Exactly solvable pieces for the spin-1/2 Heisenberg model on a modulated square lattice, J = (1/3, 2/3, 1, 1/2)

Spins 1/2 sit on an infinite square lattice with a periodic pattern of couplings. Its 2D cell has eight sites (A1 to A4, B1 to B4), and B3(1,0) is B3 shifted by (1,0) cells. Each cell's 16 bonds form four symmetry classes:
class 1, J₁ = 1/3: A1–B1, A2–B2, A3–B4, A4–B3 (making dimers)
class 2, J₂ = 2/3: B1–B3(1,0), B1–B4(1,−1), B2–B3, B2–B4(0,−1) (making squares)
class 3, J₃ = 1: A1–B2, A2–B1, A3–B3, A4–B4 (making dimers)
class 4, J₄ = 1/2: A1–A3(1,0), A1–A4, A2–A3(1,−1), A2–A4(0,−1) (making squares)
H = Σ J Sᵢ·Sⱼ counts each bond once, with ħ = 1. Bound the ground-state energy per site, e.

Decimal bounds are rounded outwards (lower ones down, upper ones up). Gaps and percentages come from the printed numbers.

Let cₖ be the mean of ⟨S·S⟩ over class k. The classes have 1/2, 1/2, 1/2 and 1/2 bonds per site, so e = (1/6)c₁ + (1/3)c₂ + (1/2)c₃ + (1/4)c₄. An operator inequality on a small piece, averaged over its symmetry copies, constrains c₁, c₂, c₃ and c₄ in any state. Minimizing e under such constraints gives a lower bound. A piece's sites are numbered as listed, and a sum of spins shares its letter with its quantum number.

Single bonds allow −3/4 ≤ c₁, c₂, c₃, c₄ ≤ 1/4, so e ≥ −15/16, with the optimum c = (−3/4, −3/4, −3/4, −3/4).

Stars.
(a) On the two-arm star {B1, A2, B3(1,0)}, K = S₂+S₃ and T = S₁+K give S₁·K = (1/2)T(T+1) − (1/2)K(K+1) − 3/8, with minimum −1 at (K, T) = (1, 1/2) (next 0 at (0, 1/2), then 1/2 at (1, 3/2)). Its bonds 1–3 (class 2) and 1–2 (class 3) give c₂ + c₃ ≥ −1, which the last optimum's −3/2 violates.
(b) On the three-arm star {A1, A4, B2, A3(1,0)}, K = S₂+S₃+S₄ and T = S₁+K give S₁·K = (1/2)T(T+1) − (1/2)K(K+1) − 3/8, with minimum −5/4 at (K, T) = (3/2, 1) (next −3/4 at (1/2, 0), then 1/4 at (1/2, 1)). Its bonds 1–3 (class 3) and 1–2, 1–4 (class 4) give c₃ + 2c₄ ≥ −5/4, which the last optimum's −9/4 violates.
(c) The three-arm star {A1, A4, B1, B2} has the levels of (b). Its bonds 1–3 (class 1), 1–4 (class 3) and 1–2 (class 4) give c₁ + c₃ + c₄ ≥ −5/4, which the last optimum's −9/4 violates.
(d) The three-arm star {B1, A2, B3(1,0), B4(1,−1)} has the levels of (b). Its bonds 1–3, 1–4 (class 2) and 1–2 (class 3) give 2c₂ + c₃ ≥ −5/4, which the last optimum's −9/4 violates.
By (a), (b), (c) and (d), e = (1/4)(c₂ + c₃) + (1/24)(c₃ + 2c₄) + (1/6)(c₁ + c₃ + c₄) + (1/24)(2c₂ + c₃) ≥ −1/4 − 5/96 − 5/24 − 5/96 = −9/16, now at c = (−1/4, −1/4, −3/4, −1/4).

Complete multipartite pieces.
(e) On the square {A1, B3, A4, B2} (opposite corners first), K = S₁+S₂, L = S₃+S₄ and T = K+L give K·L = (1/2)T(T+1) − (1/2)L(L+1) − (1/2)K(K+1), with minimum −2 at (K, L, T) = (1, 1, 0) (next −1 at (1, 1, 1)). Its bonds 2–3 (class 1), 2–4 (class 2), 1–4 (class 3) and 1–3 (class 4) give c₁ + c₂ + c₃ + c₄ ≥ −2, which the last optimum's −3/2 satisfies.
They gain nothing, as c = (−1/4, −1/4, −3/4, −1/4) still satisfies all 4 inequalities kept for these pieces. The others aren't listed here.

Trial states give upper bounds.
Put A3, A4, B1 and B2 down and A1, A2, B3 and B4 up in every cell. Then 4 of 4, 4 of 4, 4 of 4 and 4 of 4 bonds are antiparallel, so c = (−1/4, −1/4, −1/4, −1/4) and e ≤ −5/16 = −0.3125.
On each antiparallel bond of class 2, 3 or 4, with i up and j down, now apply exp(−2iθ SˣᵢSʸⱼ), and write s = sin θ, u = cos θ. These gates commute, and a partner of spin S shortens a site's mean spin by u^(2S). Summing 2S over a site's partners gives m = 3. With g = uᵐ⁻¹, a gated bond's ⟨S·S⟩ is multiplied by gᵢgⱼ + s(gᵢ + gⱼ), and any other's by u^(2S) for each partner that its ends don't share:
  c₁ = −(1/4)u⁶
  c₂ = −(1/4)u⁴ − (1/2)su²
  c₃ = −(1/4)u⁴ − (1/2)su²
  c₄ = −(1/4)u⁴ − (1/2)su²
At s = 0.32, c ≈ (−0.18080, −0.34504, −0.34504, −0.34504) and e ≤ −0.4039.
Or isolate the bonds {A1, B2}, {A2, B1}, {A3, B3} and {A4, B4}, repeated in every cell. Rotation-averaged ground states make all other bonds vanish. So e ≤ (−4 × 3/4)/8 = −3/8 = −0.375.

Each row keeps the pieces above it, except in the last column. Gaps run from the exact fractions above to the −0.4039 of the gated state, relative to its magnitude.
pieces added | inequalities kept for these pieces (the strongest for each left side) | e ≥ | gap | e ≥ from these and single bonds
single bonds | 8 | −0.9375 | 132% | −0.9375
stars | 15 | −0.5625 | 39% | −0.5625
complete multipartite pieces | 4 | −0.5625 | 39% | −0.7084
The last column also rests on:
  4c₄ ≥ −2, from equal weights on the square {A1, A2(0,1), A4, A3(1,0)} (opposite corners first)
  4c₂ ≥ −2, from equal weights on the square {B1, B2(1,0), B3(1,0), B4(1,−1)} (opposite corners first)
  for complete multipartite pieces, e = (1/3)c₃ + (1/6)(c₁ + c₂ + c₃ + c₄) + (1/48)(4c₄) + (1/24)(4c₂) ≥ −1/4 − 1/3 − 1/24 − 1/12 = −17/24
Of the inequalities kept in all rows together, twelve aren't printed above, as no bound in the table needs them.

So −0.5625 ≤ e ≤ −0.4039. The gated state leaves slack 0.3099 in (a), 0.2149 in (b), 0.3791 in (c) and 0.2149 in (d). Multiplied by 1/4, 1/24, 1/6 and 1/24, that is 49%, 6%, 40% and 6% of the gap of 0.1586 (101% in all, owing to rounding). With e ≤ −0.4039, single bonds and the lettered inequalities force c₂ ≤ 0.226.

Varying J₁ alone also uses:
  c₁ + c₂ + c₃ ≥ −5/4, from equal weights on the three-arm star {B1, A1, A2, B3(1,0)}
  c₁ + c₃ + 2c₄ ≥ −3/2, from equal weights on the four-arm star {A1, A4, B1, B2, A3(1,0)}
The bound is then a broken line:
J₁ | optimal c | e ≥
0 to 1 | (−1/4, −1/4, −3/4, −1/4) | −25/48 − (1/8)J₁
1 to 2 | (−3/4, −1/4, −1/4, −1/4) | −13/48 − (3/8)J₁